Proving the ground-state spin of a seven-site cluster with 15 bonds as a hopping varies

The seven sites have one orbital each, and the 15 bonds are 1–2–3–4–5, 6–7, 1–4, 1–6, 1–7, 2–5, 2–6, 2–7, 3–6, 3–7, 4–6 and 4–7. The Hamiltonian is H = −t Σ hᵢⱼ + U Σ nᵢ↑nᵢ↓, where hᵢⱼ = Σσ (c†ᵢσ cⱼσ + h.c.) hops along a bond. Here t = 1 and U = 4, so energies are in units of t.

Let H(λ) be this Hamiltonian with the hopping on 1–2, 1–4, 2–3 and 3–4 multiplied by λ. E(S) is the finite model's lowest energy with six electrons and total spin S. Which spin is lowest at each point of 0.4 ≤ λ ≤ 1?

Lower bounds are rounded down, intervals where the spin is proved are rounded inwards, and those that contain a crossing outwards. Percentages come from the printed intervals.

Values on a grid prove nothing in between, but each E is a minimum of functions linear in λ, and so is concave. It therefore lies above the chord through any two lower bounds, between their points, and below the straight line ⟨H(λ)⟩ of any one trial state, whose slope is that state's hopping energy on the scaled bonds per unit λ. The lower bounds below come from verified Cholesky factorizations (the numbers of multiplets are 490 for S = 0 and 588 for S = 1; 0.6 s in all), and the lines from the lowest state at each point, rounded upwards.

λ | E(0) ≥ | line above E(0) | E(1) ≥ | line above E(1) | other spins ≥
0.4 | −5.9208 | −5.8262 − 0.2362λ | −6.0157 | −6.0328 + 0.0431λ | −5.2881
0.6 | −6.0093 | −5.6095 − 0.6662λ | −6.0398 | −5.8539 − 0.3097λ | −5.4290
0.68 | −6.0707 | −5.4786 − 0.8705λ | −6.0721 | −5.7294 − 0.5038λ | −5.5714
0.7 | −6.0886 | −5.4413 − 0.9246λ | −6.0827 | −5.6915 − 0.5587λ | −5.6080
0.8 | −6.1952 | −5.2264 − 1.2109λ | −6.1539 | −5.4534 − 0.8754λ | −5.7967
1 | −6.4969 | −4.6995 − 1.7973λ | −6.4047 | −4.7637 − 1.6409λ | −6.1999

The lines above E(0) from λ = 0.8 and 1 meet at λ ≈ 0.89853, at a height of −6.3144. The nearest rival chord, under E(1), is at −6.2775 there and clears both ends too, so S = 0 on that whole interval. Between λ = 0.68 and 0.7, the chord under E(0) minus the line −5.7294 − 0.5038λ above E(1) goes from 0.001284 to −0.00654, which gives S = 1 from 0.68 up to 0.6832. Between λ = 0.7 and 0.68, the chord under E(1) minus the line −5.4413 − 0.9246λ above E(0) goes from 0.00582 to −0.002072, which gives S = 0 from 0.7 down to 0.686. The points were chosen one at a time, each near the middle of a long stretch that was still open. Using every interval's chords and the lines from its two ends, they decide this much:

point added | proved | share of the range left open
0.4 and 1 | S = 1 on (0.4, 0.494); S = 0 on (0.92, 1) | 71%
0.8 | S = 1 on (0.4, 0.529); S = 0 on (0.753, 1) | 37%
0.6 | S = 1 on (0.4, 0.649); S = 0 on (0.736, 1) | 15%
0.7 | S = 1 on (0.4, 0.674); S = 0 on (0.689, 1) | 2.5%
0.68 | S = 1 on (0.4, 0.6832); S = 0 on (0.6846, 1) | 0.23%

The triplet and the singlet cross somewhere in 0.6832 ≤ λ ≤ 0.6846. At λ = 0.68 their lines' slopes are −0.5038 and −0.8705, so raising λ favours the singlet.